A waveguide of width 4 with two bulges

x | 0 | 4 | 10 | 12 | 14 | 18
ceiling | 4 | 7 | 5 | 4 | 5 | 4
floor | 0 | 0 | 0 | 0 | 0 | 0

Two hard walls run straight between these heights, and level beyond them. Bound the eigenvalues λₙ of −∇² below the continuum.

Bounds are rounded outwards (lower ones down, upper ones up), and all levels with the potential V are rounded down. Gaps and percentages come from the printed numbers.

The continuum's edge is π²/16 = 0.6168503. A cross-section of width w costs at least V = π²/w², so the lowest level of −f″ + Vf is a lower bound. Trial states f(x) times the local transverse ground state instead see W = V + (π²(a² + ab + b²)/3 + (a − b)²/4)/w², where a and b are the floor's and ceiling's slopes. So every level of −f″ + Wf is an upper bound (Born–Huang).

x | w | a, b | Ww²
0 to 4 | 4 to 7 | 0, 3/4 | 19π²/16 + 9/64 = 11.86
4 to 10 | 7 to 5 | 0, −1/3 | 28π²/27 + 1/36 = 10.26
10 to 12 | 5 to 4 | 0, −1/2 | 13π²/12 + 1/16 = 10.75
12 to 14 | 4 to 5 | 0, 1/2 | 13π²/12 + 1/16 = 10.75
14 to 18 | 5 to 4 | 0, −1/4 | 49π²/48 + 1/64 = 10.09

At the energy edge − κ², the solution that decays on the left starts with f′/f = κ. By Sturm, a level lies lower exactly if f has a node or ends with f′/f < −κ. In unit steps, integrate with each step's least V at κ = 0.57, and with its largest W at κ = 0.49. The integration carries unrounded values.

to x | w there | least V | f′/f | largest W | f′/f
1 | 19/4 | 0.437 | 0.459 | 0.741 | 0.567
2 | 11/2 | 0.326 | 0.339 | 0.526 | 0.460
3 | 25/4 | 0.253 | 0.223 | 0.392 | 0.326
4 | 7 | 0.201 | 0.105 | 0.304 | 0.188
5 | 20/3 | 0.201 | 0.011 | 0.231 | 0.029
6 | 19/3 | 0.222 | −0.060 | 0.256 | −0.094
7 | 6 | 0.246 | −0.114 | 0.285 | −0.209
8 | 17/3 | 0.274 | −0.149 | 0.320 | −0.339
9 | 16/3 | 0.307 | −0.157 | 0.361 | −0.539
10 | 5 | 0.347 | −0.121 | 0.411 | −1.084
11 | 9/2 | 0.395 | −0.025 | 0.531 | node
12 | 4 | 0.487 | 0.163 | 0.672 | –
13 | 9/2 | 0.487 | 0.301 | 0.672 | –
14 | 5 | 0.395 | 0.310 | 0.531 | –
15 | 19/4 | 0.395 | 0.315 | 0.447 | –
16 | 9/2 | 0.437 | 0.349 | 0.498 | –
17 | 17/4 | 0.487 | 0.401 | 0.559 | –
18 | 4 | 0.546 | 0.464 | 0.631 | –

The first ends above −0.57 with no node, so no level is below 0.2919. The second has a node, so λ₁ ≤ 0.3768. These and finer steps give these levels, where with V only the first is a bound:

step | levels with V | with W
1 | 0.3008, 0.4585, 0.5457 | 0.3678, 0.5667, 0.61503
1/4 | 0.3149, 0.4839, 0.5651 | 0.3488, 0.5357, 0.5987
1/32 | 0.3194, 0.4917, 0.5710 | 0.3438, 0.5271, 0.5931

Cutting off a lead 1.5 widths down with a Robin wall of coefficient κ leaves a tail that costs at least its threshold minus κ². So λₙ is at least the smaller of that and the cut region's n-th level, which finite elements bound by Lehmann–Goerisch. The same functions, with tails that decay at the rate κ, give upper bounds. Binding is the edge minus the upper bound.

n | κ | lower | upper | binding/edge | gap/binding
1 | 0.5296 | 0.336220 | 0.336221 | 45.5% | 0.00036%
2 | 0.319 | 0.515018 | 0.515025 | 16.5% | 0.0069%
3 | 0.1783 | 0.585042 | 0.585045 | 5.16% | 0.0094%

Neumann cuts at x = 0 and 18 leave level 4 at or above 0.7166, so exactly three levels lie below the edge. Of the binding energies of the first three, in steps of 1/32, V gives 106%, 123% and 144%, and W gives 97%, 88% and 75%.